Cutting a nine-site piece of the triangular lattice into fragments: lower bounds in the Hubbard model

The sites, with one orbital each, lie on a triangular grid:

 1   2   3   4
   5   6   7   8
     9

The 15 nearest-neighbour bonds are 1–2–3–4, 5–6–7–8, 1–5, 2–5, 2–6, 3–6, 3–7, 4–7, 4–8, 5–9 and 6–9. The Hamiltonian is H = −t Σ hᵢⱼ + U Σ nᵢ↑nᵢ↓, where hᵢⱼ = Σσ (c†ᵢσ cⱼσ + h.c.) hops along a bond. Here t = 1 and U = 8, so energies are in units of t.

We bound E₀, the lowest energy of this finite lattice model with nine electrons, using interacting pieces of at most six sites.

Bounds are rounded outwards (lower ones down, upper ones up, after a tiny safety margin that can shift even round values), unless marked “about”. Gaps and percentages come from the printed numbers.

From above, the best determinant found gives −2.688 and a Lanczos vector of spin 1/2 over 15,876 determinants gives E₀ ≤ −3.499, with a hopping energy of −6.73. For a lower bound, put xᵢ = nᵢ − 1 and qᵢ = xᵢ²/2. Since Σxᵢ = 0, the on-site terms equal 8Σqᵢ, and any multiple μΣxᵢ can be subtracted. If H is cut into pieces, E₀ is at least the sum of their lowest eigenvalues, each taken over all electron numbers N and spins S (Anderson's bound).

Start with the bonds. Each term is shared equally among those of the 15 pieces that contain it. Here μ = 0. Like pieces share a row.

piece | how many | N, S | energy ≥
−h₁₂ + 4q₁ + 2q₂ | 4 | 2, 0 | −1.00001
−h₂₃ + 2(q₂ + q₃) | 3 | 2, 0 | −1.23607
−h₂₆ + 2q₂ + 1.6q₆ | 4 | 2, 0 | −1.29318
−h₃₄ + 2q₃ + (8/3)q₄ | 2 | 2, 0 | −1.14875
−h₄₈ + (8/3)q₄ + 4q₈ | 1 | 2, 0 | −0.93675
−h₆₉ + 1.6q₆ + 4q₉ | 1 | 2, 0 | −1.04132

So E₀ ≥ −4×1.00001 − 3×1.23607 − 4×1.29318 − 2×1.14875 − 0.93675 − 1.04132 = −17.15654. The pieces' ground states disagree: ⟨q₂⟩ is 0.100 in {1, 2} but 0.147 in {2, 6} (the trial state has 0.049). Moving a little of a term to the piece where it contributes the higher energy raises the sum.

The next table tunes the shares, then adds a free-electron piece that spans the whole graph (its minimum is −Σ|one-electron levels|), and then lets overlapping pieces trade terms Sᵢ·Sⱼ, xᵢxⱼ and longer hops that cancel in the sum. Each entry has its own tuned μ. A piece that lies inside a larger one is dropped.

pieces | how many | sites in each | equal | tuned | free piece | trades | gap/hopping energy | seconds
bonds | 15 | 2 | −17.157 | −16.986 | −10.730 | −10.730 | 107% | 2.4
stars (a site and its neighbours) | 5 | 5–6 | −4.775 | −4.047 | −4.047 | −3.920 | 6.3% | 8.9
connected triples | 26 | 3 | −9.367 | −6.036 | −6.036 | −5.965 | 37% | 9.7
triangles | 7 | 3 | −7.310 | −6.210 | −6.210 | −6.122 | 39% | 1.2
connected sets of four | 41 | 4 | −8.943 | −4.863 | −4.863 | −4.646 | 17% | 62
fused triangles (joined in pairs where they share a bond) | 6 | 4 | −6.110 | −5.283 | −5.283 | −5.136 | 24% | 2.1

For the stars, the three steps remove 57%, 0% and 10% of the equal shares' gap. Without the free piece, the tuned bonds do worse than simply dropping U, which gives about −13.25.

Here is a whole certificate on the stars, with the shares from the column “tuned” rounded. Here μ = 0.24. A piece's slack is its mean in the trial state less its bound.

piece | copies | N, S | energy ≥ | slack
−0.64h₁₂ − 0.33h₁₅ − 0.39h₂₃ − 0.47h₂₅ − 0.22h₂₆ − 0.04h₃₆ − 0.09h₅₆ + 3.81q₁ + 5.33q₂ + 0.67q₃ + 1.1q₅ + 0.01q₆ − 0.26x₁ + 0.02x₂ + 0.06x₃ − 0.12x₅ − 0.01x₆ | 1 | 5, 1/2 | −0.610 | 0.110
−0.36h₁₂ − 0.67h₁₅ − 0.45(h₂₅ + h₅₆) − 0.21h₂₆ − 0.64h₅₉ − 0.33h₆₉ + 4.19q₁ + 0.85q₂ + 6.02q₅ + 0.84q₆ + 3.91q₉ + 0.02x₁ + 0.1(x₂ + x₆) + 0.05x₅ + 0.04x₉ | 1 | 5, 1/2 | −0.833 | 0.072
−0.45h₂₃ − 0.14h₂₆ − 0.38h₃₄ − 0.34h₃₆ − 0.32h₃₇ − 0.08h₄₇ − 0.1h₆₇ + 1.13q₂ + 5.04q₃ + 0.98q₄ + 0.55q₆ + 0.45q₇ − 0.18x₂ − 0.07x₃ − 0.12x₄ − 0.1x₆ − 0.14x₇ | 1 | 5, 1/2 | −0.515 | 0.125
−0.16(h₂₃ + h₃₇) − 0.08h₂₅ − 0.43h₂₆ − 0.4h₃₆ − 0.46h₅₆ − 0.36h₅₉ − 0.42h₆₇ − 0.67h₆₉ + 0.69q₂ + 1.13q₃ + 0.88q₅ + 6.49q₆ + 0.87q₇ + 4.09q₉ − 0.18x₂ − 0.1x₃ − 0.17(x₅ + x₆) − 0.07x₇ − 0.28x₉ | 1 | 6, 0 | −0.799 | 0.121
−0.62h₃₄ − 0.22h₃₆ − 0.52h₃₇ − 0.92h₄₇ − (h₄₈ + h₇₈) − 0.48h₆₇ + 1.16q₃ + 7.02q₄ + 0.11q₆ + 6.68q₇ + 8q₈ − 0.13x₃ − 0.12x₄ − 0.06x₆ − 0.03x₇ − 0.24x₈ | 1 | 5, 1/2 | −1.302 | 0.131

So E₀ ≥ −0.610 − 0.833 − 0.515 − 0.799 − 1.302 = −4.059. The slacks add up to 0.559, which is this certificate's gap up to rounding, and 23% of that lies in the piece on {3, 4, 6, 7, 8}. The best entry in the table of all the cuts gives −3.920 ≤ E₀ ≤ −3.499.